Thermal magnetization of the spin-½ transverse-field Ising ferromagnet on the chain at T = 4

The infinite chain has a site at each integer. Bonds join sites that differ by 1. Each site has Pauli matrices X, Y, Z, and H is the sum of −XᵢXⱼ over bonds and −Zᵢ over sites. Bound ⟨Z₁⟩, where spin 1 is on the site at 0, in any equilibrium state at temperature T = 4 that has all of H's symmetries.

Bounds are rounded outwards (lower ones down, upper ones up), unless marked "about". Gaps come from the printed numbers.

In equilibrium no local operator a can lower the free energy, which gives the energy–entropy balance ⟨a†[H,a]⟩/T ≥ ⟨a†a⟩ ln(⟨a†a⟩/⟨aa†⟩). The right side is convex, and so at least its tangent (1 + t)⟨a†a⟩ − c⟨aa†⟩ whenever c ≥ eᵗ.

Let spins 2, 3 and 4 be those at positions 1, −1 and 2. Then [H, X₁] = −2iY₁ and [H, Z₁] = 2iY₁X₂ + 2iY₁X₃, and so on. Symmetry, with complex conjugation, reduces the averages needed below to m₁ = ⟨Z₁⟩, m₂ = ⟨X₁X₂⟩, m₃ = ⟨Y₁Y₂⟩, m₄ = ⟨Z₁Z₂⟩, m₅ = ⟨X₂X₃⟩ and m₆ = ⟨Z₁X₂X₃⟩. Each inequality is scaled to whole numbers.

For a lower bound:
a = X₁X₂ + Y₁Y₂ + Z₁Z₂ has ⟨a†a⟩ = 3 − 2m₂ − 2m₃ − 2m₄, ⟨aa†⟩ = 3 − 2m₂ − 2m₃ − 2m₄ and ⟨a†[H,a]⟩ = 8m₂ − 8m₅, and with t = 0, c = 1 gives m₂ − m₅ ≥ 0.
a = X₂ + iY₂ + X₁Z₂ has ⟨a†a⟩ = 3 − 2m₁ + 2m₂, ⟨aa†⟩ = 3 + 2m₁ − 2m₂ and ⟨a†[H,a]⟩ = 4m₁ + 6m₂ − 2m₃ + 4m₅ − 2m₆, and with t = 1/4, c = 9/7 gives 3 + 170m₁ − 100m₂ − 14m₃ + 28m₅ − 14m₆ ≥ 0.
a = X₂ + iY₂ has ⟨a†a⟩ = 2 − 2m₁, ⟨aa†⟩ = 2 + 2m₁ and ⟨a†[H,a]⟩ = −4 + 4m₁ + 4m₂, and with t = −1/4, c = 11/14 gives −13 + 57m₁ + 14m₂ ≥ 0.
Stationarity, ⟨[H, X₁Y₂]⟩ = 0, gives m₁ − m₂ + m₃ + m₆ = 0.
Added with weights 27, 1, 6, 14, these make −75 + 526m₁ − 3m₂ + m₅ ≥ 0. As no m exceeds 1 in size, m₁ ≥ 71/526, about 0.135.

For an upper bound:
a = X₂ − iY₂ has ⟨a†a⟩ = 2 + 2m₁, ⟨aa†⟩ = 2 − 2m₁ and ⟨a†[H,a]⟩ = 4 + 4m₁ + 4m₂, and with t = 1, c = 11/4 gives 5 − 17m₁ + 2m₂ ≥ 0.
As no m exceeds 1 in size, m₁ ≤ 7/17, about 0.412.

Imposing this for every a on k connected sites, at 12 equally spaced t up to ±1.1, with stationarity and positive density matrices on k + 1 sites, is a semidefinite program. Gaps are relative to a 14-site cluster's uncertified 0.24.
k | shapes of k sites | unknown averages | m₁ ≥ | m₁ ≤ | gap | time
1 | 1 | 4 | 0.127 | 0.361 | 98% | 0.2 s
2 | 1 | 12 | 0.192 | 0.273 | 34% | 0.07 s
3 | 1 | 37 | 0.216 | 0.254 | 16% | 0.4 s
4 | 1 | 123 | 0.224 | 0.246 | 9.2% | 18 s

At k = 4, the range is [−0.816, 0.816] without the balance inequalities, [0.224, 0.378] with only the negative t, [0.175, 0.246] with only the positive t, and [0.223, 0.248] with four t up to ±0.9. Leaving out stationarity gives [0.213, 0.256]. At other temperatures, with the t spaced to suit, it is [0.061, 0.063] at T = 16, [0.120, 0.126] at T = 8, [0.370, 0.437] at T = 2 and [0.483, 0.638] at T = 1.